# Completing a square for each off-diagonal term: one C–O π bond and two lone pairs of malonaldehyde enol

Malonaldehyde enol (C₃H₄O₂, SMILES O=C/C=C\O, with its heavy atoms numbered from the left). It lies in the xy plane. Bond lengths in Å: O1–C2 1.21. We keep 6 electrons in 4 localized RHF/6-31G orbitals, and freeze the other 32. Filled in the mean field: 1 = sp(O1), 2 = πz(O1–C2), 3 = p(O1). Empty: 4 = πz*(O1–C2). Only the repulsion integrals that round to at least 30 millihartree in size are kept, and the mean field of the others is included in h.

H = Σ h_pq E_pq + ½ Σ (pq|rs) (E_pq E_rs − δ_qr E_ps), where E_pq = a†_p↑ a_q↑ + a†_p↓ a_q↓. It is defined by these rounded integrals, in units of 10 millihartree, with h_pq = h_qp and (pq|rs) = (qp|rs) = (rs|pq). Any others are zero.
h11 = −414, h22 = −331, h33 = −371, h44 = −249, h24 = −78
(11|11) = 88, (11|22) = 58, (11|33) = 72, (11|44) = 47, (22|22) = 57, (22|33) = 58, (22|44) = 51, (33|33) = 75, (33|44) = 48, (44|44) = 54
(12|12) = 7, (13|13) = 11, (14|14) = 5, (23|23) = 3, (24|24) = 15
(11|24) = 21, (22|24) = 10, (33|24) = 16
(12|14) = 6

Proved bounds are rounded outwards, the gaps between them come from the printed numbers, and a number after “at most” is rounded up. Means, estimates and other approximate numbers below are rounded one at a time, so a list of them can miss its exact total in the last digit, and one that shows as zero may just be small. The bounds and gains that are used to compare choices come from unrounded coefficients, so a proof with rounded ones can differ from them. Choices that are combined are tuned again together, so their gains do not simply add.

The aim is to bound the lowest energy E with three up and three down electrons from below, by using the Cauchy–Schwarz inequality to trade every term that moves electrons for terms that only count them.

## A trial state

H is small enough to diagonalize numerically, so we use the ground state and its energy to choose a short trial state, allowing up to nine configurations and 30 determinants in all. For an upper bound, mix these configurations, where |2↑2↓⟩ means a†_1↑ a†_1↓ a†_2↑ a†_3↑ a†_3↓ a†_4↓ acting on the vacuum, and so on:
φ1 = |2220⟩
φ2 = |2022⟩
φ3 = |2↑2↓⟩ − |2↓2↑⟩
φ4 = |0222⟩
The determinant |2220⟩ has the energy −2·414 − 2·331 − 2·371 + 88 + 57 + 75 + 4·58 + 4·72 + 4·58 − 2·7 − 2·11 − 2·3 = −1302. By the Slater–Condon rules, the lower triangle of ⟨φi|H + 1302|φj⟩ is
φ1: 0
φ2: 15, 87
φ3: 0, −20, 108
φ4: 5, 7, −12, 178
Take ψ = 100 φ1 − 17 φ2 − 3 φ3 − 2 φ4. Then ⟨ψ|H + 1302|ψ⟩ = −27881 and ⟨ψ|ψ⟩ = 10311, so E ≤ −1302 − 27881/10311 ≤ −1304.70.

## The terms to pay for

Write a1 = a_1↑ and b1 = a_1↓, x1 = a1†a1 and y1 = b1†b1 for their occupations, x1′ = 1 − x1, and so on. Let D be the part of H that is diagonal in these occupations. The ground state can be taken even or odd under reversing all spins. Then a term and its mirror image have the same mean, so we add their coefficients, and we average over each determinant and its mirror image. Measured from −1302, D has the values
|2220⟩ 0, |22↑↓⟩ 25, |2↑2↓⟩ 39, |↑22↓⟩ 65, |2↑↓2⟩ 77, |2202⟩ 83, |2022⟩ 87, |↑↓22⟩ 118, |↑2↓2⟩ 121, |0222⟩ 178

The amplitude of a single hop can depend on the other occupations. Wherever the hop can act, we can rewrite it by using x + x′ = 1 and the fixed numbers of electrons: the x′ add up to 1 and the y′ add up to 1. We choose the form whose pieces will be cheapest, which usually means factors that are rarely 1 in ψ:
a4†a2: −156 + 30 x1 + 42 y1 + 20 y2 + 32 x3 + 32 y3 becomes −42 y1′ − 20 y2′ − 32 y3′

The rest of H is then Σ t (X + X†), with these terms.

| term | X | t | 2t ⟨X⟩ in ψ |
| --- | --- | --- | --- |
| 1 | a1†b2†b1a2 | 7 | 0.00 |
| 2 | a1†b4†b1a2 | 12 | 0.00 |
| 3 | a1†b3†b1a3 | 11 | 0.00 |
| 4 | a1†b4†b1a4 | 5 | 0.00 |
| 5 | a2†b2†b1a1 | 7 | 0.05 |
| 6 | a2†b4†b1a1 | 12 | −0.01 |
| 7 | a2†b3†b2a3 | 3 | 0.00 |
| 8 | a2†b4†b2a4 | 15 | 0.03 |
| 9 | a3†b3†b1a1 | 11 | 0.00 |
| 10 | a3†b3†b2a2 | 3 | 0.00 |
| 11 | a4†b4†b1a1 | 5 | −0.19 |
| 12 | a4†b4†b2a2 | 15 | −4.95 |
| 13 | y1′a4†a2 | −42 | 0.00 |
| 14 | y2′a4†a2 | −20 | −0.20 |
| 15 | y3′a4†a2 | −32 | 0.00 |

## Choosing how to factor each term

If X = ±A†B, and α and β are positive with αβ ≥ t², then
α A†A + β B†B + t (X + X†) = (αA ± tB)†(αA ± tB)/α + (β − t²/α) B†B ≥ 0.
So the term can be traded for −α A†A − β B†B, which is diagonal. In a state where these two have the means p and q, the best ratio is α/β = q/p, and the trade costs 2|t| √(pq). We want the factoring with the smallest pq, among those with at most two fermion operators in each factor. To estimate p and q, use ψ, adding 0.001 to the probability of every determinant, without normalizing again, so that none is free.

Term 6, a2†b4†b1a1:
(b4a2)†(b1a1): ⟨x2y4⟩ ≈ 0.01026 and ⟨x1y1⟩ ≈ 1.00861, which costs about 2.44
−(b1†a2)†(b4†a1): ⟨x2y1′⟩ ≈ 0.0034 and ⟨x1y4′⟩ ≈ 0.9737, which costs about 1.38
(a1†a2)†(b4†b1): ⟨x1′x2⟩ ≈ 0.0044 and ⟨y1y4′⟩ ≈ 0.9747, which costs about 1.57
(b1†b4)†(a2†a1): ⟨y1′y4⟩ ≈ 0.0044 and ⟨x1x2′⟩ ≈ 0.0329, which costs about 0.29
−(a1†b4)†(a2†b1): ⟨x1′y4⟩ ≈ 0.0034 and ⟨x2′y1⟩ ≈ 0.0319, which costs about 0.25
(a1†b1†)†(a2†b4†): ⟨x1′y1′⟩ ≈ 0.0014 and ⟨x2′y4′⟩ ≈ 0.0019, which costs about 0.04
Take (a1†b1†)†(a2†b4†).

Term 12, a4†b4†b2a2:
(b4a4)†(b2a2): ⟨x4y4⟩ ≈ 0.0374 and ⟨x2y2⟩ ≈ 0.9792, which costs about 5.74
−(b2†a4)†(b4†a2): ⟨x4y2′⟩ ≈ 0.031 and ⟨x2y4′⟩ ≈ 0.973, which costs about 5.21
(a2†a4)†(b4†b2): ⟨x2′x4⟩ ≈ 0.0329 and ⟨y2y4′⟩ ≈ 0.9747, which costs about 5.37
(b2†b4)†(a4†a2): ⟨y2′y4⟩ ≈ 0.0329 and ⟨x2x4′⟩ ≈ 0.9747, which costs about 5.37
−(a2†b4)†(a4†b2): ⟨x2′y4⟩ ≈ 0.031 and ⟨x4′y2⟩ ≈ 0.973, which costs about 5.21
(a2†b2†)†(a4†b4†): ⟨x2′y2′⟩ ≈ 0.02903 and ⟨x4′y4′⟩ ≈ 0.97084, which costs about 5.04
Take (a2†b2†)†(a4†b4†).

Term 13, y1′a4†a2:
(b1†a4)†(b1†a2): ⟨x4y1′⟩ ≈ 0.00339 and ⟨x2y1′⟩ ≈ 0.00339, which costs about 0.28
−(a2†b1†)†(a4†b1†): ⟨x2′y1′⟩ ≈ 0.001 and ⟨x4′y1′⟩ ≈ 0.001, which costs about 0.08
(y1′)†(a4†a2): ⟨y1′⟩ ≈ 0.00439 and ⟨x2x4′⟩ ≈ 0.97471, which costs about 5.49
(a2†a4)†(y1′): ⟨x2′x4⟩ ≈ 0.0329 and ⟨y1′⟩ ≈ 0.0044, which costs about 1.01
Take −(a2†b1†)†(a4†b1†).

Term 14, y2′a4†a2:
(b2†a4)†(b2†a2): ⟨x4y2′⟩ ≈ 0.0310 and ⟨x2y2′⟩ ≈ 0.0039, which costs about 0.44
−(a2†b2†)†(a4†b2†): ⟨x2′y2′⟩ ≈ 0.02903 and ⟨x4′y2′⟩ ≈ 0.00187, which costs about 0.29
(y2′)†(a4†a2): ⟨y2′⟩ ≈ 0.0329 and ⟨x2x4′⟩ ≈ 0.9747, which costs about 7.16
(a2†a4)†(y2′): ⟨x2′x4⟩ ≈ 0.033 and ⟨y2′⟩ ≈ 0.033, which costs about 1.32
Take −(a2†b2†)†(a4†b2†).

## Balancing the squares

Factor the other terms by the same rule. The bound will be the lowest value of what is left of D, so no determinant may be lowered too far. Each proof is tuned with a small margin for rounding and a slight preference for small α and β, which can lower its bound a little. With the ratios that suit ψ, |2↑2↓⟩ would be left at about −20.5. Shifting the ratios numerically, to make the lowest value as high as possible, gives these.

| term | t | X | α A†A | β B†B | slack in ψ |
| --- | --- | --- | --- | --- | --- |
| 1 | 7 | (a2†b1†)†(a1†b2†) | 7 x2′y1′ | 7 x1′y2′ | 0.00 |
| 2 | 12 | (a2†b1†)†(a1†b4†) | 12 x2′y1′ | 12 x1′y4′ | 0.00 |
| 3 | 11 | (a3†b1†)†(a1†b3†) | 11 x3′y1′ | 11 x1′y3′ | 0.00 |
| 4 | 5 | (a4†b1†)†(a1†b4†) | 5 x4′y1′ | 5 x1′y4′ | 0.00 |
| 5 | 7 | (a1†b1†)†(a2†b2†) | 32.1 x1′y1′ | 1.53 x2′y2′ | 0.10 |
| 6 | 12 | (a1†b1†)†(a2†b4†) | 23.1 x1′y1′ | 6.24 x2′y4′ | 0.00 |
| 7 | 3 | (a3†b2†)†(a2†b3†) | 3 x3′y2′ | 3 x2′y3′ | 0.00 |
| 8 | 15 | (a4†b2†)†(a2†b4†) | 15 x4′y2′ | 15 x2′y4′ | 0.05 |
| 9 | 11 | (a1†b1†)†(a3†b3†) | 3.19 x1′y1′ | 38 x3′y3′ | 0.00 |
| 10 | 3 | (a2†b2†)†(a3†b3†) | 0.2 x2′y2′ | 47 x3′y3′ | 0.01 |
| 11 | 5 | (a1†b1†)†(a4†b4†) | 121 x1′y1′ | 0.21 x4′y4′ | 0.06 |
| 12 | 15 | (a2†b2†)†(a4†b4†) | 79.6 x2′y2′ | 2.83 x4′y4′ | 0.03 |
| 13 | −42 | −(a2†b1†)†(a4†b1†) | 42 x2′y1′ | 42 x4′y1′ | 0.00 |
| 14 | −20 | −(a2†b2†)†(a4†b2†) | 8.41 x2′y2′ | 47.6 x4′y2′ | 0.08 |
| 15 | −32 | −(a2†b3†)†(a4†b3†) | 32 x2′y3′ | 32 x4′y3′ | 0.00 |

What is left of D is
|2220⟩ −3.04, |22↑↓⟩ 9, |2↑2↓⟩ −2.92, |↑22↓⟩ 33, |2↑↓2⟩ 58, |2202⟩ −2, |2022⟩ −2.74, |↑↓22⟩ 84, |↑2↓2⟩ 110, |0222⟩ −1.39
Its lowest value gives E ≥ −1302 − 3.04 = −1305.04. That is at most 0.34 below the upper bound. The slacks in the table account for 0.33, and determinants that are left above the lowest for 0.01.

## Looking for better squares

No ratios can do much better with these squares, because they can't rule out a mixture of determinants with about these probabilities, each including its mirror image, in which the terms lower the energy by as much as the squares allow:
|2220⟩ 0.953, |2↑2↓⟩ 0.012, |2202⟩ 0.00013, |2022⟩ 0.034, |0222⟩ 0.0016
These are rounded, and any under 0.000001 are left out, so they may not add up to exactly 1.

A new square can help only if it rules that mixture out.
- Another factoring can help only if its pq is smaller for the mixture.
- Putting 1 = a†a + aa† between A† and B, for any spin orbital, gives factors with one more fermion operator, which lower fewer determinants.
- A square of two products lets its term lower the energy, whatever its sign in ψ. If the term doesn't really lower the energy, add a third product that cancels the other two on ψ. Its cross terms change other terms' coefficients.

For each term, we scan all the other factorings, and all the ways to insert 1 just once in its present factoring, to find which cost least for the mixture. We also scan the terms' factors for a third product that cancels well. The candidates are the most promising few of each kind, judged by their costs and by the terms' signs in ψ.

With the best unrounded ratios, the squares so far give about −1305.02. Here are the candidates that the scan picks, with costs from the unrounded probabilities, and each with the rise from that when all the ratios are balanced again (computed, not proved).
1. Factor some of term 1 as −(b1†a1)†(b2†a2). Its cost for the mixture goes from 0.00 to 0.00. Rise: 0.00.
2. Factor some of term 2 as −(b1†a1)†(b4†a2). Its cost for the mixture goes from 0.00 to 0.00. Rise: 0.00.
3. Square a1†b1† + a2†b2† + 0.19 a4†b4† for term 5. That term's full cost for the mixture is 0.10, and it contributes 0.05 in ψ. Rise: 0.16.
4. Square a1†b1† + a2†b4† + 0.06 a2†b2† for term 6. That term's full cost for the mixture is 0.07, and it contributes −0.01 in ψ. Rise: 0.01.
5. Square a4†b2† + a2†b4† + 0.35 a2†b2† for term 8. That term's full cost for the mixture is 0.18, and it contributes 0.03 in ψ. Rise: 0.16.
We add them in turn, largest rise first, and keep up to four that each gain more than 0.03 plus 6% of the gap to the upper bound, both alone and on top of those already kept. If together they close less than 15% of that gap, we keep none.
Take candidates 3 and 5, for a bound of about −1304.72.

We scan again, and try four candidates, but none raises the bound by as much as 0.01 (computed, not proved).

## The improved proof

With |A|² = A†A, subtract
26.3|a1†b1† + a2†b2† + 0.19 a4†b4†|², which takes 26.3 x1′y1′ + 26.3 x2′y2′ + 0.94943 x4′y4′ from D
16.6|a4†b2† + a2†b4† + 0.35 a2†b2†|², which takes 16.6 x4′y2′ + 16.6 x2′y4′ + 2.0335 x2′y2′ from D
That leaves t = −19.3 for term 5, t = −1.6 for term 8, t = 0.003 for term 11, t = 10.003 for term 12 and t = −8.38 for term 14.

| term | t | X | α A†A | β B†B | slack in ψ |
| --- | --- | --- | --- | --- | --- |
| 1 | 7 | (a2†b1†)†(a1†b2†) | 7 x2′y1′ | 7 x1′y2′ | 0.00 |
| 2 | 12 | (a2†b1†)†(a1†b4†) | 12 x2′y1′ | 12 x1′y4′ | 0.00 |
| 3 | 11 | (a3†b1†)†(a1†b3†) | 11 x3′y1′ | 11 x1′y3′ | 0.00 |
| 4 | 5 | (a4†b1†)†(a1†b4†) | 5 x4′y1′ | 5 x1′y4′ | 0.00 |
| 5 | −19.3 | (a1†b1†)†(a2†b2†) | 131 x1′y1′ | 2.85 x2′y2′ | 0.00 |
| 6 | 12 | (a1†b1†)†(a2†b4†) | 17.7 x1′y1′ | 8.14 x2′y4′ | 0.00 |
| 7 | 3 | (a3†b2†)†(a2†b3†) | 3 x3′y2′ | 3 x2′y3′ | 0.00 |
| 8 | −1.6 | (a4†b2†)†(a2†b4†) | 1.6 x4′y2′ | 1.6 x2′y4′ | 0.00 |
| 9 | 11 | (a1†b1†)†(a3†b3†) | 4.31 x1′y1′ | 28.1 x3′y3′ | 0.00 |
| 10 | 3 | (a2†b2†)†(a3†b3†) | 0.18 x2′y2′ | 52 x3′y3′ | 0.01 |
| 11 | 0.003 | (a1†b1†)†(a4†b4†) | 0.11 x1′y1′ | 0.01 x4′y4′ | 0.01 |
| 12 | 10.003 | (a2†b2†)†(a4†b4†) | 56.3 x2′y2′ | 1.78 x4′y4′ | 0.01 |
| 13 | −42 | −(a2†b1†)†(a4†b1†) | 42 x2′y1′ | 42 x4′y1′ | 0.00 |
| 14 | −8.38 | −(a2†b2†)†(a4†b2†) | 1.82 x2′y2′ | 38.6 x4′y2′ | 0.00 |
| 15 | −32 | −(a2†b3†)†(a4†b3†) | 32 x2′y3′ | 32 x4′y3′ | 0.00 |

What is left of D is
|2220⟩ −2.73943, |22↑↓⟩ 9, |2↑2↓⟩ −2.57, |↑22↓⟩ 33, |2↑↓2⟩ 58, |2202⟩ 2.9, |2022⟩ −2.4835, |↑↓22⟩ 84, |↑2↓2⟩ 110, |0222⟩ −1.42
Its lowest value gives E ≥ −1302 − 2.73943 = −1304.73943. That is at most 0.04 below the upper bound. The slacks in the table account for 0.03, the squares of three products for 0.00, and determinants that are left above the lowest for 0.01.

## Result

So, rounding outwards, −1304.74 ≤ E ≤ −1304.70 is proved for this Hamiltonian. The window is 0.04 wide (about 0.40 millihartree), against the 2.7 by which the upper bound lies below the lowest determinant. Diagonalizing in floating point gives E ≈ −1304.71, which isn't part of the proof.

# The same method for 6 electrons in 4 orbitals of thiozone

Thiozone (S₃, SMILES S=S=S, with its heavy atoms numbered from the left). It lies in the yz plane. Bond lengths in Å: S1–S2, S2–S3 1.93. We keep 6 electrons in 4 delocalized RHF/cc-pVDZ orbitals, named by their main parts, and freeze the other 42. Filled in the mean field: 1 = πx(S1–S2) + πx(S2–S3), 2 = p(S3), 3 = πx(S1–S2) − πx(S2–S3). Empty: 4 = πx*(S1–S2–S3). Only the repulsion integrals that round to at least 40 millihartree in size are kept, and the mean field of the others is included in h.

H = Σ h_pq E_pq + ½ Σ (pq|rs) (E_pq E_rs − δ_qr E_ps), where E_pq = a†_p↑ a_q↑ + a†_p↓ a_q↓. It is defined by these rounded integrals, in units of 10 millihartree, with h_pq = h_qp and (pq|rs) = (qp|rs) = (rs|pq). Any others are zero.
h11 = −191, h22 = −197, h33 = −173, h44 = −165, h13 = 17, h14 = 13, h34 = 18
(11|11) = 35, (11|22) = 27, (11|33) = 28, (11|44) = 32, (22|22) = 46, (22|33) = 29, (22|44) = 27, (33|33) = 31, (33|44) = 29, (44|44) = 32
(13|13) = 7, (14|14) = 8, (34|34) = 9
(11|14) = −6, (22|13) = −8, (22|34) = −9
(13|34) = 7

The aim is to bound the lowest energy E with three up and three down electrons from below, by using the Cauchy–Schwarz inequality to trade every term that moves electrons for terms that only count them.

## A trial state

H is small enough to diagonalize numerically, so we use the ground state and its energy to choose a short trial state, allowing up to nine configurations and 30 determinants in all. For an upper bound, mix these configurations, where |↑22↓⟩ means a†_1↑ a†_2↑ a†_2↓ a†_3↑ a†_3↓ a†_4↓ acting on the vacuum, and so on:
φ1 = |2220⟩
φ2 = |2202⟩
φ3 = |0222⟩
φ4 = |↑22↓⟩ − |↓22↑⟩
The determinant |2220⟩ has the energy −2·191 − 2·197 − 2·173 + 35 + 46 + 31 + 4·27 + 4·28 + 4·29 − 2·7 = −688. By the Slater–Condon rules, the lower triangle of ⟨φi|H + 688|φj⟩ is
φ1: 0
φ2: 9, 23
φ3: 8, 7, 49
φ4: 0, −14, 12, 62
Take ψ = 20 φ1 − 7 φ2 − 2 φ3 − φ4. Then ⟨ψ|H + 688|ψ⟩ = −1727 and ⟨ψ|ψ⟩ = 455, so E ≤ −688 − 1727/455 ≤ −691.79.

## The terms to pay for

The ground state can be taken even or odd under reversing all spins. Then a term and its mirror image have the same mean, so we add their coefficients, and we average over each determinant and its mirror image. Measured from −688, D has the values
|2220⟩ 0, |2↑2↓⟩ 6, |22↑↓⟩ 9, |2↑↓2⟩ 20, |↑22↓⟩ 23, |2202⟩ 23, |↑↓22⟩ 29, |↑2↓2⟩ 31, |2022⟩ 36, |0222⟩ 49

The amplitude of a single hop can depend on the other occupations. Wherever the hop can act, we can rewrite it by using x + x′ = 1 and the fixed numbers of electrons: the x′ add up to 1 and the y′ add up to 1. We choose the form whose pieces will be cheapest, which usually means factors that are rarely 1 in ψ:
a3†a1: 34 − 16 x2 − 16 y2 becomes 2 y1′ + 18 y2′ + 2 y3′ + 2 y4′
a4†a1: 26 − 12 y1 − 14 x3 becomes 12 y1′
a4†a3: 36 − 18 x2 − 18 y2 becomes 18 y2′

The rest of H is then Σ t (X + X†), with these terms.

| term | X | t | 2t ⟨X⟩ in ψ |
| --- | --- | --- | --- |
| 1 | a1†b3†b1a3 | 7 | 0.00 |
| 2 | a1†b4†b3a3 | 14 | −0.43 |
| 3 | a1†b4†b1a4 | 8 | 0.04 |
| 4 | a3†b3†b1a1 | 7 | 0.43 |
| 5 | a3†b4†b3a1 | 14 | 0.00 |
| 6 | a3†b4†b3a4 | 9 | 0.00 |
| 7 | a4†b4†b1a1 | 8 | −1.41 |
| 8 | a4†b4†b3a3 | 9 | −5.54 |
| 9 | y1′a3†a1 | 2 | 0.00 |
| 10 | y2′a3†a1 | 18 | 0.00 |
| 11 | y3′a3†a1 | 2 | 0.00 |
| 12 | y4′a3†a1 | 2 | 0.00 |
| 13 | y1′a4†a1 | 12 | 0.11 |
| 14 | y2′a4†a3 | 18 | 0.00 |

## Choosing how to factor each term

Term 2, a1†b4†b3a3:
(b4a1)†(b3a3): ⟨x1y4⟩ ≈ 0.119 and ⟨x3y3⟩ ≈ 0.901, which costs about 9.17
−(b3†a1)†(b4†a3): ⟨x1y3′⟩ ≈ 0.1107 and ⟨x3y4′⟩ ≈ 0.8843, which costs about 8.76
(a3†a1)†(b4†b3): ⟨x1x3′⟩ ≈ 0.11169 and ⟨y3y4′⟩ ≈ 0.88532, which costs about 8.80
(b3†b4)†(a1†a3): ⟨y3′y4⟩ ≈ 0.112 and ⟨x1′x3⟩ ≈ 0.015, which costs about 1.15
−(a3†b4)†(a1†b3): ⟨x3′y4⟩ ≈ 0.111 and ⟨x1′y3⟩ ≈ 0.014, which costs about 1.10
(a3†b3†)†(a1†b4†): ⟨x3′y3′⟩ ≈ 0.1087 and ⟨x1′y4′⟩ ≈ 0.0032, which costs about 0.52
Take (a3†b3†)†(a1†b4†).

Term 7, a4†b4†b1a1:
(b4a4)†(b1a1): ⟨x4y4⟩ ≈ 0.1255 and ⟨x1y1⟩ ≈ 0.9958, which costs about 5.66
−(b1†a4)†(b4†a1): ⟨x4y1′⟩ ≈ 0.0118 and ⟨x1y4′⟩ ≈ 0.8821, which costs about 1.63
(a1†a4)†(b4†b1): ⟨x1′x4⟩ ≈ 0.015 and ⟨y1y4′⟩ ≈ 0.885, which costs about 1.84
(b1†b4)†(a4†a1): ⟨y1′y4⟩ ≈ 0.015 and ⟨x1x4′⟩ ≈ 0.885, which costs about 1.84
−(a1†b4)†(a4†b1): ⟨x1′y4⟩ ≈ 0.0118 and ⟨x4′y1⟩ ≈ 0.8821, which costs about 1.63
(a1†b1†)†(a4†b4†): ⟨x1′y1′⟩ ≈ 0.0098 and ⟨x4′y4′⟩ ≈ 0.8801, which costs about 1.49
Take (a1†b1†)†(a4†b4†).

Term 8, a4†b4†b3a3:
(b4a4)†(b3a3): ⟨x4y4⟩ ≈ 0.1255 and ⟨x3y3⟩ ≈ 0.9013, which costs about 6.05
−(b3†a4)†(b4†a3): ⟨x4y3′⟩ ≈ 0.1107 and ⟨x3y4′⟩ ≈ 0.8843, which costs about 5.63
(a3†a4)†(b4†b3): ⟨x3′x4⟩ ≈ 0.1117 and ⟨y3y4′⟩ ≈ 0.8853, which costs about 5.66
(b3†b4)†(a4†a3): ⟨y3′y4⟩ ≈ 0.1117 and ⟨x3x4′⟩ ≈ 0.8853, which costs about 5.66
−(a3†b4)†(a4†b3): ⟨x3′y4⟩ ≈ 0.1107 and ⟨x4′y3⟩ ≈ 0.8843, which costs about 5.63
(a3†b3†)†(a4†b4†): ⟨x3′y3′⟩ ≈ 0.109 and ⟨x4′y4′⟩ ≈ 0.880, which costs about 5.57
Take (a3†b3†)†(a4†b4†).

Term 10, y2′a3†a1:
(b2†a3)†(b2†a1): ⟨x3y2′⟩ ≈ 0.003 and ⟨x1y2′⟩ ≈ 0.003, which costs about 0.11
−(a1†b2†)†(a3†b2†): ⟨x1′y2′⟩ ≈ 0.001 and ⟨x3′y2′⟩ ≈ 0.001, which costs about 0.04
(y2′)†(a3†a1): ⟨y2′⟩ ≈ 0.004 and ⟨x1x3′⟩ ≈ 0.112, which costs about 0.76
(a1†a3)†(y2′): ⟨x1′x3⟩ ≈ 0.015 and ⟨y2′⟩ ≈ 0.004, which costs about 0.28
Take −(a1†b2†)†(a3†b2†).

Term 13, y1′a4†a1:
(b1†a4)†(b1†a1): ⟨x4y1′⟩ ≈ 0.012 and ⟨x1y1′⟩ ≈ 0.005, which costs about 0.19
−(a1†b1†)†(a4†b1†): ⟨x1′y1′⟩ ≈ 0.010 and ⟨x4′y1′⟩ ≈ 0.003, which costs about 0.13
(y1′)†(a4†a1): ⟨y1′⟩ ≈ 0.01499 and ⟨x1x4′⟩ ≈ 0.88532, which costs about 2.76
(a1†a4)†(y1′): ⟨x1′x4⟩ ≈ 0.015 and ⟨y1′⟩ ≈ 0.015, which costs about 0.36
Take −(a1†b1†)†(a4†b1†).

## Balancing the squares

Factor the other terms by the same rule. With the ratios that suit ψ, |0222⟩ would be left at about −57.7. Shifting the ratios numerically, to make the lowest value as high as possible, gives these.

| term | t | X | α A†A | β B†B | slack in ψ |
| --- | --- | --- | --- | --- | --- |
| 1 | 7 | (a3†b1†)†(a1†b3†) | 7 x3′y1′ | 7 x1′y3′ | 0.00 |
| 2 | 14 | (a3†b3†)†(a1†b4†) | 6.83 x3′y3′ | 28.7 x1′y4′ | 0.37 |
| 3 | 8 | (a4†b1†)†(a1†b4†) | 8 x4′y1′ | 8 x1′y4′ | 0.07 |
| 4 | 7 | (a1†b1†)†(a3†b3†) | 13 x1′y1′ | 3.77 x3′y3′ | 0.95 |
| 5 | 14 | (a1†b3†)†(a3†b4†) | 27 x1′y3′ | 7.26 x3′y4′ | 0.00 |
| 6 | 9 | (a4†b3†)†(a3†b4†) | 9 x4′y3′ | 9 x3′y4′ | 0.00 |
| 7 | 8 | (a1†b1†)†(a4†b4†) | 30.9 x1′y1′ | 2.08 x4′y4′ | 0.69 |
| 8 | 9 | (a3†b3†)†(a4†b4†) | 18.6 x3′y3′ | 4.36 x4′y4′ | 0.30 |
| 9 | 2 | −(a1†b1†)†(a3†b1†) | 0.37 x1′y1′ | 11 x3′y1′ | 0.00 |
| 10 | 18 | −(a1†b2†)†(a3†b2†) | 18 x1′y2′ | 18 x3′y2′ | 0.00 |
| 11 | 2 | −(a1†b3†)†(a3†b3†) | 21 x1′y3′ | 0.2 x3′y3′ | 0.02 |
| 12 | 2 | −(a1†b4†)†(a3†b4†) | 0.73 x1′y4′ | 5.5 x3′y4′ | 0.00 |
| 13 | 12 | −(a1†b1†)†(a4†b1†) | 11 x1′y1′ | 13.1 x4′y1′ | 0.23 |
| 14 | 18 | −(a3†b2†)†(a4†b2†) | 18 x3′y2′ | 18 x4′y2′ | 0.00 |

What is left of D is
|2220⟩ −6.44, |2↑2↓⟩ −3, |22↑↓⟩ −6.38, |2↑↓2⟩ 2, |↑22↓⟩ −6.265, |2202⟩ −6.4, |↑↓22⟩ 20, |↑2↓2⟩ −5.5, |2022⟩ 36, |0222⟩ −6.27
Its lowest value gives E ≥ −688 − 6.44 = −694.44. That is at most 2.65 below the upper bound. The slacks in the table account for 2.63, and determinants that are left above the lowest for 0.01. Rounding accounts for the remaining 0.01.

## Looking for better squares

No ratios can do much better with these squares, because they can't rule out a mixture of determinants with about these probabilities, each including its mirror image, in which the terms lower the energy by as much as the squares allow:
|2220⟩ 0.701, |22↑↓⟩ 0.010, |↑22↓⟩ 0.077, |2202⟩ 0.163, |↑2↓2⟩ 0.0027, |0222⟩ 0.047
These are rounded, and any under 0.000001 are left out, so they may not add up to exactly 1.

With the best unrounded ratios, the squares so far give about −694.40. Here are the candidates that the scan picks, with costs from the unrounded probabilities, and each with the rise from that when all the ratios are balanced again (computed, not proved).
1. Square a1†b1† + a3†b3† + 0.45 a4†b4† for term 4. That term's full cost for the mixture is 1.22, and it contributes 0.43 in ψ. Rise: 1.71.
2. Square a1†b1† + a4†b4† + 2.6 a3†b3† for term 7. That term's full cost for the mixture is 2.89, and it contributes −1.41 in ψ. Rise: 1.54.
3. Factor some of term 10 as (b2†a3)†(b2†a1). Its cost for the mixture goes from 0.00 to 0.00. Rise: 0.00.
4. Square a1†b1† − a4†b1† − 0.43 a3†b3† for term 13. That term's full cost for the mixture is 1.01, and it contributes 0.11 in ψ. Rise: 0.00.
5. Factor some of term 14 as (b2†a4)†(b2†a3). Its cost for the mixture goes from 0.00 to 0.00. Rise: 0.00.
Take candidate 1, for a bound of about −692.69.

What can't be ruled out now is a mixture of determinants with about these probabilities, each including its mirror image, in which the terms lower the energy by as much as the squares allow:
|2220⟩ 0.755, |22↑↓⟩ 0.021, |↑22↓⟩ 0.064, |2202⟩ 0.138, |↑2↓2⟩ 0.0036, |0222⟩ 0.019
These are rounded, and any under 0.000001 are left out, so they may not add up to exactly 1.

With the best unrounded ratios, the squares so far give about −692.69. Here are the candidates that the scan picks, with costs from the unrounded probabilities, and each with the rise from that when all the ratios are balanced again (computed, not proved).
1. Square a4†b1† + a1†b4† + a1†b1† for term 3. That term's full cost for the mixture is 0.51, and it contributes 0.04 in ψ. Rise: 0.00.
2. Square a1†b1† + a4†b4† + 2.6 a3†b3† for term 7. That term's full cost for the mixture is 1.92, and it contributes −1.41 in ψ. Rise: 0.00.
3. Factor some of term 10 as (b2†a3)†(b2†a1). Its cost for the mixture goes from 0.00 to 0.00. Rise: 0.00.
4. Square a1†b1† − a4†b1† − 0.43 a3†b3† for term 13. That term's full cost for the mixture is 0.59, and it contributes 0.11 in ψ. Rise: 0.65.
5. Factor some of term 14 as (b2†a4)†(b2†a3). Its cost for the mixture goes from 0.00 to 0.00. Rise: 0.00.
Take candidate 4, for a bound of about −692.04.

We allow only two rounds, so we stop here.

## The improved proof

With |A|² = A†A, subtract
12.2|a1†b1† + a3†b3† + 0.45 a4†b4†|², which takes 12.2 x1′y1′ + 12.2 x3′y3′ + 2.4705 x4′y4′ from D
12|a1†b1† − a4†b1† − 0.43 a3†b3†|², which takes 12 x1′y1′ + 12 x4′y1′ + 2.2188 x3′y3′ from D
That leaves t = 8.84 for term 2, t = −0.04 for term 4, t = 2.51 for term 7, t = 3.51 for term 8 and t = 0 for term 13.

| term | t | X | α A†A | β B†B | slack in ψ |
| --- | --- | --- | --- | --- | --- |
| 1 | 7 | (a3†b1†)†(a1†b3†) | 7 x3′y1′ | 7 x1′y3′ | 0.00 |
| 2 | 8.84 | (a3†b3†)†(a1†b4†) | 3.22 x3′y3′ | 24.3 x1′y4′ | 0.13 |
| 3 | 8 | (a4†b1†)†(a1†b4†) | 8 x4′y1′ | 8 x1′y4′ | 0.07 |
| 4 | −0.04 | (a1†b1†)†(a3†b3†) | 0.16 x1′y1′ | 0.01 x3′y3′ | 0.00 |
| 5 | 14 | (a1†b3†)†(a3†b4†) | 35 x1′y3′ | 5.6 x3′y4′ | 0.00 |
| 6 | 9 | (a4†b3†)†(a3†b4†) | 9 x4′y3′ | 9 x3′y4′ | 0.00 |
| 7 | 2.51 | (a1†b1†)†(a4†b4†) | 27 x1′y1′ | 0.24 x4′y4′ | 0.01 |
| 8 | 3.51 | (a3†b3†)†(a4†b4†) | 9.1 x3′y3′ | 1.36 x4′y4′ | 0.02 |
| 9 | 2 | −(a1†b1†)†(a3†b1†) | 1.01 x1′y1′ | 3.99 x3′y1′ | 0.01 |
| 10 | 18 | −(a1†b2†)†(a3†b2†) | 18 x1′y2′ | 18 x3′y2′ | 0.00 |
| 11 | 2 | −(a1†b3†)†(a3†b3†) | 16 x1′y3′ | 0.25 x3′y3′ | 0.03 |
| 12 | 2 | −(a1†b4†)†(a3†b4†) | 1.64 x1′y4′ | 2.45 x3′y4′ | 0.00 |
| 14 | 18 | −(a3†b2†)†(a4†b2†) | 18 x3′y2′ | 18 x4′y2′ | 0.00 |

What is left of D is
|2220⟩ −4.0705, |2↑2↓⟩ −3, |22↑↓⟩ −4.025, |2↑↓2⟩ 2, |↑22↓⟩ −3.97, |2202⟩ −3.9988, |↑↓22⟩ 20, |↑2↓2⟩ −3.495, |2022⟩ 36, |0222⟩ −3.37
Its lowest value gives E ≥ −688 − 4.0705 = −692.0705. That is at most 0.29 below the upper bound. The slacks in the table account for 0.27, the squares of three products for 0.00, and determinants that are left above the lowest for 0.01. Rounding accounts for the remaining 0.01.

## Result

So, rounding outwards, −692.08 ≤ E ≤ −691.79 is proved for this Hamiltonian. The window is 0.29 wide (about 2.9 millihartree), against the 3.79 by which the upper bound lies below the lowest determinant. Diagonalizing in floating point gives E ≈ −691.81, which isn't part of the proof.